Is there a gap in a chain of 3 species with biased exchange?

Each site of an infinite chain has the states |0⟩, |1⟩, |2⟩, and H = Σhᵢ, where hᵢ acts on 2 consecutive sites as P₁ + P₂ + P₃ + (1/2)P₄, with orthogonal projectors on
P₁: 2|01⟩ − 3|10⟩
P₂: |02⟩ − 2|20⟩
P₃: |12⟩ − 2|21⟩
P₄: |22⟩
Bound Δ, the infimum of the positive spectrum over all finite defects and domain walls between zero-energy states.

All bounds are rounded outwards (lower ones down, upper ones up). The factor after “at least” comes from the printed bounds, and is rounded down.

The moves conserve the counts N(1) and N(2). Up to period 3, the repeating patterns on which no term acts are 0 and 1.

Upper bounds. H maps a finite defect in such patterns only to other shapes and positions of it, and any positive level among these is at least Δ (z is the Bloch phase per step, tried at ±1). A search of hundreds of defects for low levels gave these examples:
- …000 2 000… only hops, in steps of 1. On it 5H = 5 − 2z − 2z⁻¹. At z = 1 this is 1/5.
- …000 1 000… only hops, in steps of 1. On it 13H = 13 − 6z − 6z⁻¹. At z = 1 this is 1/13.

On 3 sites, h₁+h₂ splits the strings on which it acts into connected classes:
001 010 100 (and 1 more with this spectrum): [[4,−6,0], [−6,13,−6], [0,−6,9]]/13, eigenvalues 0, 7/13, 19/13
002 020 200 (and 1 more with this spectrum): [[1,−2,0], [−2,5,−2], [0,−2,4]]/5, eigenvalues 0, 3/5, 7/5
012 021 102 120 201 210: [[33,−26,−30,0,0,0], [−26,65,0,0,−26,0], [−30,0,58,−26,0,0], [0,0,−26,65,0,−26], [0,−26,0,0,72,−30], [0,0,0,−26,−30,97]]/65, eigenvalues 0, 3/5 (×2), 7/5 (×2), 2
022 202 220 (and 1 more with this spectrum): [[7,−4,0], [−4,10,−4], [0,−4,13]]/10, characteristic polynomial (x − 1)(100x² − 200x + 59), eigenvalues (10 − √41)/10, 1, (10 + √41)/10
222: 1

Lower bounds. Let εₘ be the least nonzero level of m consecutive terms with open ends. Terms more than 1 apart commute, so their products are ≥ 0, and ‖h‖ ≤ 1. Squaring the block and adding its translates, as Knabe did, then gives Δ ≥ (mεₘ − 1)/(m − 1). Gosset and Mozgunov's weights j(m + 1 − j) on the terms give (28/27)(ε₆ − 3/28) at m = 6. A semidefinite program also finds a γ for which H² − γH splits into positive m-term pieces and positive distant products, so Δ ≥ γ.
m | largest matrix | εₘ ≥ | in the class of | Knabe | Gosset–Mozgunov | unknowns in the program | γ | seconds
2 | 6 | 0.3596 | 022 | none | none | 4 | 0.0769230 | 0.02
3 | 12 | 0.3014 | 0022 | none | 0.00194 | – | not run | <0.01
4 | 30 | 0.2532 | 00001 | 0.00426 | 0.0633 | – | not run | 0.01
5 | 90 | 0.2005 | 000001 | 0.000625 | 0.0630 | – | not run | 0.03
6 | 210 | 0.1683 | 0000001 | 0.00196 | 0.0634 | – | not run | 0.1

A short certificate, checked exactly, is M = {h₁,h₂} + ΣᵢΣ_P aᵢ(P) g(P) Pᵢ ≥ 0, where h = Σg(P) P:
projector | g | a₁, a₂ | g − Σa
P₁ | 1 | 6/13, 6/13 | 1/13
P₂, P₃ | 1 | 1/2, 11/26 | 1/13
P₄ | 1/2 | −1/2, 12/13 | 1/13
The anticommutators have total weight 1 at distance 1, as in H², and farther terms commute and have products ≥ 0. So the translates of M add up to at most H² − (1/13)H, and Δ ≥ 1/13. On each class of connected states on which a term acts, M is
001 010 100 (and 1 more with this spectrum): [[24,−60,36], [−60,150,−90], [36,−90,54]]/169, eigenvalues 0 (×2), 228/169
002 020 200 (and 1 more with this spectrum): [[55,−162,104], [−162,493,−338], [104,−338,260]]/650, characteristic polynomial x(32500x² − 40400x + 1407), eigenvalues 0, 0.0359, 1.21
012 021 102 120 201 210: eigenvalues 0, 0.0285, 0.0359, 1.19, 1.21, …
022 202 220 (and 1 more with this spectrum): [[990,−624,208], [−624,1046,−896], [208,−896,1155]]/1300, eigenvalues 0.0554, 0.653, 1.75
222: 37/52

The certificate meets the last defect's level, so Δ = 1/13 exactly. The level ε₆ exceeds Δ by a factor of at least 2.1.